The anatomy of a DQG certificate for PH₂, (7e, 6o)

The model geometry is C2v, with these bond lengths in Å: each P–H 1.43. Angle: H1–P–H2 91°. H is the Coulomb Hamiltonian of 7 electrons in the 6 natural orbitals of a ²B₁ CASSCF/cc-pVDZ solution, with 5 inner orbitals (3 a₁, 1 b₁, 1 b₂) kept full. This finite model is defined by its integrals in double precision, and its lower bounds say nothing about the continuum.

Orbitals (C2v labels; main atomic weights):
1 (a₁): on P; P 3s 80%, H 1s 9%
2 (a₁): σ(P–H); P 3p 62%, H 1s 37%
3 (b₂): σ(P–H); H 1s 52%, P 3p 46%
4 (b₁): P 3pπ
5 (b₂): σ*(P–H); P 3p 54%, H 1s 45%
6 (a₁): σ*(P–H); H 1s 48%, P 3p 33%

The determinant Φ with occupations |222100⟩ and unpaired spins up lies at −341.8666 hartree. E is H's lowest doublet eigenvalue, in millihartree (mEh) from there, and −E will be called the correlation energy. Which spin and symmetry blocks of the D, Q and G conditions carry the lower bound, and which squares hold its slack?

Energy bounds are rounded outwards (lower ones down, upper ones up). The gaps and percentages that follow come from the printed numbers, except the channels' shares in Φ and Ψ, which are rounded to add up to 100%.

⟨H⟩ is linear in the one- and two-electron density matrices (the moments), so its minimum under conditions that every state obeys is a lower bound, here certified in interval arithmetic. The minimizing moments are called the optimum. With annihilators a, occupations n = a†a and their total N, ⟨B†B⟩ ≥ 0 for any linear combination B of monomials aa (D), a†a† (Q) or a†a (G). For aaa (T1) or a†aa (T2), the three-electron terms cancel in ⟨B†B + BB†⟩ ≥ 0. T2′ is ⟨B†B + CC†⟩ ≥ 0, where C is of type a†aa and B adds single annihilators to it. The moments are averaged over the doublet (Φ's and Ψ's below, too), and obey the sum rules ⟨S²⟩ = 3/4 and ⟨X(N − 7)⟩ = 0 for X = 1 or a†a. So the 7 electrons form 15/2 singlet and 27/2 triplet pairs, and the 5 holes 4 and 6. The singlet operators are P(p,q) = (a_p↑a_q↓ + a_q↑a_p↓)/√2, P(p,p) = a_p↑a_p↓ and C(p,q) = (a†_p↑a_q↑ + a†_p↓a_q↓)/√2, and the triplets are represented by R(p,q) = a_p↑a_q↑ and M(p,q) = a†_p↑a_q↓. Each condition thus splits into a singlet and a triplet channel, which are matrices with a row for each operator.

Full CI (49 ²B₁ functions) gives a state Ψ with the leading weights |222100⟩ 0.968, |211111⟩ 0.010, |220120⟩ 0.0058, |202120⟩ 0.0031, |122101⟩ 0.0031, |220102⟩ 0.0026 and occupations 1.993, 1.976, 1.971, 1.000, 0.034, 0.026. Ψ proves E ≤ −36.6532 and is numerically exact, so a lower bound's gap to that is its own slack. DQG gives E ≥ −45.06 in 0.04 s, a gap of 8.4068 mEh, or 23% of the correlation energy.

The multipliers found write H − L = Σ w B†B, with L the bound and w ≥ 0 in mEh, up to the sum rules and the spin average. So in Φ the squares add up to −L = 45.06 mEh. These are the largest, with the leading terms of each normalized B (all such details are uncertified).
block | terms of B that annihilate Φ | its other terms | w | ⟨B†B⟩ in Φ | product
G triplet A₁ | 0.65 M(1,6) + 0.51 M(2,6) + 0.44 M(3,5) + … | −0.08 M(4,4) − 0.07 M(6,2) − 0.06 M(5,3) − 0.02 M(6,1) | 853 | 0.012 | 10.2
G singlet A₁ | 0.69 C(3,5) + 0.63 C(2,6) − 0.25 C(1,2) + … | 0.14 C(4,4) + 0.09 C(5,3) + 0.08 C(6,2) − 0.06 C(3,3) + … | 347 | 0.015 | 5.21
D singlet A₁ | 0.78 P(5,5) + 0.60 P(6,6) + … | 0.10 P(3,3) + 0.07 P(2,2) + 0.07 P(1,1) − 0.02 P(1,2) | 228 | 0.021 | 4.79
G triplet B₂ | 0.57 M(3,6) + 0.46 M(2,5) + 0.36 M(1,5) + … | −0.06 M(6,3) − 0.05 M(5,2) − 0.01 M(5,1) | 676 | 0.0063 | 4.26
That is 54% of the sum.

In Ψ they add up to the gap, and the bound would be exact if every B annihilated Ψ. These are the largest there.
block | terms of B that annihilate Φ | its other terms | w | ⟨B†B⟩ in Ψ | product
G singlet B₁ | 0.74 C(4,6) + 0.64 C(1,4) + 0.11 C(2,4) | 0.11 C(4,1) + 0.10 C(6,4) + … | 153 | 0.0059 | 0.903
G triplet A₁ | 0.65 M(1,6) + 0.51 M(2,6) + 0.44 M(3,5) + … | −0.08 M(4,4) − 0.07 M(6,2) − 0.06 M(5,3) − 0.02 M(6,1) | 853 | 0.00094 | 0.802
G singlet B₂ | 0.54 C(5,6) + 0.42 C(3,2) + 0.39 C(2,3) + … | −0.04 C(5,2) − 0.03 C(6,3) + 0.02 C(5,1) | 566 | 0.0013 | 0.736
Q singlet B₁ | 0.99 P†(1,4) + … | 0.13 P†(4,6) | 203 | 0.0031 | 0.629
That is 37% of the sum.

Each channel's share of those two sums, over all its squares before rounding, and the bound without it:
channel | rows | in Φ | in Ψ | E ≥ without it | factor on the gap
D singlet | 21 | 15% | 4% | −46.38 | ×1.16
D triplet | 15 | < 1% | < 1% | −45.06 | ×1.00
Q singlet | 21 | 21% | 21% | −61.0 | ×2.90
Q triplet | 15 | < 1% | 6% | −45.31 | ×1.03
G singlet | 36 | 26% | 40% | −53.67 | ×2.02
G triplet | 36 | 38% | 29% | −53.02 | ×1.95

Without the Q singlet, the optimum violates Q, for example on orbitals 2 [σ(P–H)] and 4 [P 3pπ]. Take B₁ = a†₂↑a†₂↓ and B₂ = a†₄↑a†₄↓.
rounded mean of | Ψ | optimum
B₁†B₁ = (1−n₂↑)(1−n₂↓) = 1 − n₂↑ − n₂↓ + n₂↑n₂↓ | 0.006 | −0.015
B₂†B₂ = (1−n₄↑)(1−n₄↓) = 1 − n₄↑ − n₄↓ + n₄↑n₄↓ | 0.000 | −0.025
B₁†B₂ = a₂↓a₂↑a†₄↑a†₄↓ = a†₄↑a†₄↓a₂↓a₂↑ | 0.000 | −0.093
The last column's −0.025 for B₂ is already impossible, and the cross term makes it worse. For B = B₁ + B₂, ⟨B†B⟩ = −0.015 − 0.025 − 2×0.093 = −0.226, against 0.006 in Ψ.

Without the G singlet, the optimum violates G, for example on orbitals 1 [on P] and 3 [σ(P–H)]. Take B₁ = a†₁↑a₃↑ and B₂ = a†₁↓a₃↓.
rounded mean of | Ψ | optimum
B₁†B₁ = (1−n₁↑)n₃↑ = n₃↑ − n₁↑n₃↑ | 0.004 | 0.001
B₂†B₂ = (1−n₁↓)n₃↓ = n₃↓ − n₁↓n₃↓ | 0.004 | 0.001
B₁†B₂ = a†₃↑a₁↑a†₁↓a₃↓ = −a†₁↓a†₃↑a₃↓a₁↑ | 0.000 | −0.006
In the last column the cross term's size exceeds the Cauchy–Schwarz limit √(0.001×0.001) = 0.001. For B = B₁ + B₂, ⟨B†B⟩ = 0.001 + 0.001 − 2×0.006 = −0.010, against 0.008 in Ψ.

Without the G triplet, the optimum violates G, for example on orbitals 5, 6 [σ*(P–H)]. Take B₁ = a†₆↑a₅↓ and B₂ = a†₅↑a₆↓.
rounded mean of | Ψ | optimum
B₁†B₁ = n₅↓(1−n₆↑) = n₅↓ − n₅↓n₆↑ | 0.012 | 0.002
B₂†B₂ = (1−n₅↑)n₆↓ = n₆↓ − n₅↑n₆↓ | 0.007 | −0.001
B₁†B₂ = a†₅↓a₆↑a†₅↑a₆↓ = −a†₅↑a†₅↓a₆↓a₆↑ | −0.007 | −0.007
The last column's −0.001 for B₂ is already impossible, and the cross term makes it worse. For B = B₁ + B₂, ⟨B†B⟩ = 0.002 − 0.001 − 2×0.007 = −0.013, against 0.005 in Ψ.

Without the D singlet, the optimum violates D, for example on orbitals 4 [P 3pπ] and 6 [σ*(P–H)]. Take B₁ = a₄↓a₄↑ and B₂ = a₆↓a₆↑.
rounded mean of | Ψ | optimum
B₁†B₁ = n₄↑n₄↓ | 0.000 | 0.015
B₂†B₂ = n₆↑n₆↓ | 0.006 | 0.010
B₁†B₂ = a†₄↑a†₄↓a₆↓a₆↑ | 0.000 | −0.035
In the last column the cross term's size exceeds the Cauchy–Schwarz limit √(0.015×0.010) = 0.012. For B = B₁ + B₂, ⟨B†B⟩ = 0.015 + 0.010 − 2×0.035 = −0.045, against 0.006 in Ψ.

Dropping a single symmetry block of G gives these lower bounds, and factors on the gap.
symmetry | rows | singlet | triplet
A₁ | 14 | −49.16 (×1.49) | −50.59 (×1.66)
A₂ | 4 | −45.20 (×1.02) | −45.06 (×1.00)
B₁ | 6 | −45.54 (×1.06) | −45.06 (×1.00)
B₂ | 12 | −50.48 (×1.64) | −48.43 (×1.40)

Adding three-index channels to DQG, one at a time:
added | rows | E ≥ | gap closed | seconds
T1 doublet | 70 | −39.64 | 64% | 0.05
T1 quartet | 20 | −43.57 | 18% | 0.04
T2′ doublet | 222 | −36.7149 | 99.3% | 0.2
T2′ quartet | 90 | −41.16 | 46% | 0.06
all four | 402 | −36.7137 | 99.3% | 0.3